A sum of squares for a Heisenberg magnet on a graph of six sites and 13 bonds

Site i has spin sᵢ and spin vector Sᵢ (ħ = 1). Enclose the lowest eigenvalue E₀ of
  (a) H = S₁·S₂ + S₁·S₃ + 2S₁·S₄ + 2S₁·S₅ + 2S₂·S₄ + 2S₂·S₅ + S₂·S₆ + 2S₃·S₄ + 2S₃·S₅ + S₃·S₆ + 2S₄·S₅ + 2S₄·S₆ + 2S₅·S₆, with all spins 1/2
  (b) H = S₁·S₂ + S₁·S₃ + S₁·S₄ + S₁·S₅ + S₂·S₄ + S₂·S₅ + S₂·S₆ + S₃·S₄ + S₃·S₅ + S₃·S₆ + S₄·S₅ + S₄·S₆ + S₅·S₆, with all spins 1/2
  (c) H = 3S₁·S₂ + 3S₁·S₃ + 2S₁·S₄ + 2S₁·S₅ + 2S₂·S₄ + 2S₂·S₅ + 3S₂·S₆ + 2S₃·S₄ + 2S₃·S₅ + 3S₃·S₆ + 3S₄·S₅ + 2S₄·S₆ + 2S₅·S₆, with all spins 1/2

Bounds are rounded outwards (lower ones down, upper ones up). Percentages come from the rounded numbers as printed.

(a) The aim is to write the energy as a constant plus squares A†A, whose means cannot be negative. Write [i j] for 4Sᵢ·Sⱼ. For spins ½, [i j]² = 3 − 2[i j] and [i j][j k] + [j k][i j] = 2[i k]. H is unchanged by the site permutations (1 2 6 3), (1 6) and (4 5). Average the ground state over the group that these generate, and write ≃ between operators that then have equal means. Let K = 4H ≃ 4[1 2] + 16[1 4] + 2[4 5], and take
  A₁ = 3 + [1 5] + [2 5] + [3 5] + 2[4 5] + [5 6]
    A₁² = 33 + 4[1 5] + 4[2 5] + 4[3 5] + 4[4 5] + 4[5 6] + 2[1 2] + 2[1 3] + 4[1 4] + 2[1 6] + 2[2 3] + 4[2 4] + 2[2 6] + 4[3 4] + 2[3 6] + 4[4 6] ≃ 33 + 32[1 4] + 4[4 5] + 8[1 2] + 4[1 6]
Let W = A₁², and compare it with the energy term by term:
operator | coefficient in W | in 2K
[1 2] | 8 | 8
[1 4] | 32 | 32
[4 5] | 4 | 4
[1 6] | 4 | 0
1 | 33 | 0
So 2K ≃ W − 33 − 4[1 6]. As ⟨W⟩ ≥ 0 and each bracket is −3 or 1, 4E₀ ≥ (−33 − 4)/2 = −37/2 = −18.5.

For an upper bound, take the state with
  S₁ + S₂ + S₃ + S₆ (spin 2) and S₄ + S₅ (spin 1) coupled to spin 1 up, with scalar product −3 and ⟨S₁ᶻ⟩ = ⟨S₂ᶻ⟩ = ⟨S₃ᶻ⟩ = ⟨S₆ᶻ⟩ = 3/8, ⟨S₄ᶻ⟩ = ⟨S₅ᶻ⟩ = −1/4
In a group of sites at its largest spin p, Sᵢ acts as sᵢ/p times the group's spin, and an inner bond gives sᵢsⱼ. The moments follow from a rule: if spins p and q are coupled to total spin S with Sᶻ = S, the first has the mean z component [S(S+1) + p(p+1) − q(q+1)]/(2S + 2). This gives ⟨H⟩ = 1/4 + 1/4 + 2·(−3/8) + 2·(−3/8) + 2·(−3/8) + 2·(−3/8) + 1/4 + 2·(−3/8) + 2·(−3/8) + 1/4 + 2·(1/4) + 2·(−3/8) + 2·(−3/8) = −9/2 = −4.5.

Hence −4.625 ≤ E₀ ≤ −4.5, a gap of 2.8% of the trial energy's depth below the spectrum's mean (at 0). Numerically (uncertified) E₀ ≈ −4.5000, so the lower bound has all of the slack.

(b) Average as before. Let K = 4H ≃ 4[1 2] + 8[1 4] + [4 5], and take
  A₁ = 4 + [2 6] + [3 6] + [4 6] + [5 6]
    A₁² = 28 + 6[2 6] + 6[3 6] + 6[4 6] + 6[5 6] + 2[2 3] + 2[2 4] + 2[2 5] + 2[3 4] + 2[3 5] + 2[4 5] ≃ 28 + 12[1 2] + 20[1 4] + 2[1 6] + 2[4 5]
  A₂ = 3 + [1 4] + [2 4] + [3 4] + [4 5] + [4 6]
    A₂² = 24 + 4[1 4] + 4[2 4] + 4[3 4] + 4[4 5] + 4[4 6] + 2[1 2] + 2[1 3] + 2[1 5] + 2[1 6] + 2[2 3] + 2[2 5] + 2[2 6] + 2[3 5] + 2[3 6] + 2[5 6] ≃ 24 + 24[1 4] + 4[4 5] + 8[1 2] + 4[1 6]
Let W = 2A₁² + A₂²:
operator | in W | in 8K
[1 2] | 2·12 + 8 = 32 | 32
[1 4] | 2·20 + 24 = 64 | 64
[4 5] | 2·2 + 4 = 8 | 8
[1 6] | 2·2 + 4 = 8 | 0
1 | 2·28 + 24 = 80 | 0
So 8K ≃ W − 80 − 8[1 6]. Thus 4E₀ ≥ (−80 − 8)/8 = −11.

For an upper bound, take the state with
  S₂ + S₃ (spin 1) and S₁ + S₆ (spin 1) coupled to spin 0, with scalar product −2
  the singlet S₄·S₅ = −3/4
A bond between separate factors of the state gives ⟨Sᵢᶻ⟩⟨Sⱼᶻ⟩. This gives ⟨H⟩ = −1/2 − 1/2 − 1/2 − 1/2 − 3/4 = −11/4 = −2.75. The bounds meet, so E₀ = −11/4 = −2.75.

(c) Average as before. Let K = 4H ≃ 12[1 2] + 16[1 4] + 3[4 5], and take
  A₁ = 19 + 5[2 6] + 5[3 6] + 4[4 6] + 4[5 6]
    A₁² = 607 + 140[2 6] + 140[3 6] + 120[4 6] + 120[5 6] + 50[2 3] + 40[2 4] + 40[2 5] + 40[3 4] + 40[3 5] + 32[4 5] ≃ 607 + 280[1 2] + 400[1 4] + 50[1 6] + 32[4 5]
Let W = A₁²:
operator | in W | in 24K
[1 2] | 280 | 288
[1 4] | 400 | 384
[4 5] | 32 | 72
[1 6] | 50 | 0
1 | 607 | 0
So 24K ≃ W − 607 + 8[1 2] − 16[1 4] + 40[4 5] − 50[1 6]. Thus 4E₀ ≥ (−607 − 24 − 16 − 120 − 50)/24 = −817/24 ≥ −34.0417.

For an upper bound, take the state with
  S₁ + S₆ (spin 1) and S₂ + S₃ (spin 1) coupled to spin 0, with scalar product −2
  the singlet S₄·S₅ = −3/4
This gives ⟨H⟩ = 3·(−1/2) + 3·(−1/2) + 3·(−1/2) + 3·(−1/2) + 3·(−3/4) = −33/4 = −8.25.

Hence −8.5105 ≤ E₀ ≤ −8.25, a gap of 3.2% of the trial energy's depth below the spectrum's mean (at 0). Numerically E₀ ≈ −8.2500, so the lower bound has all of the slack.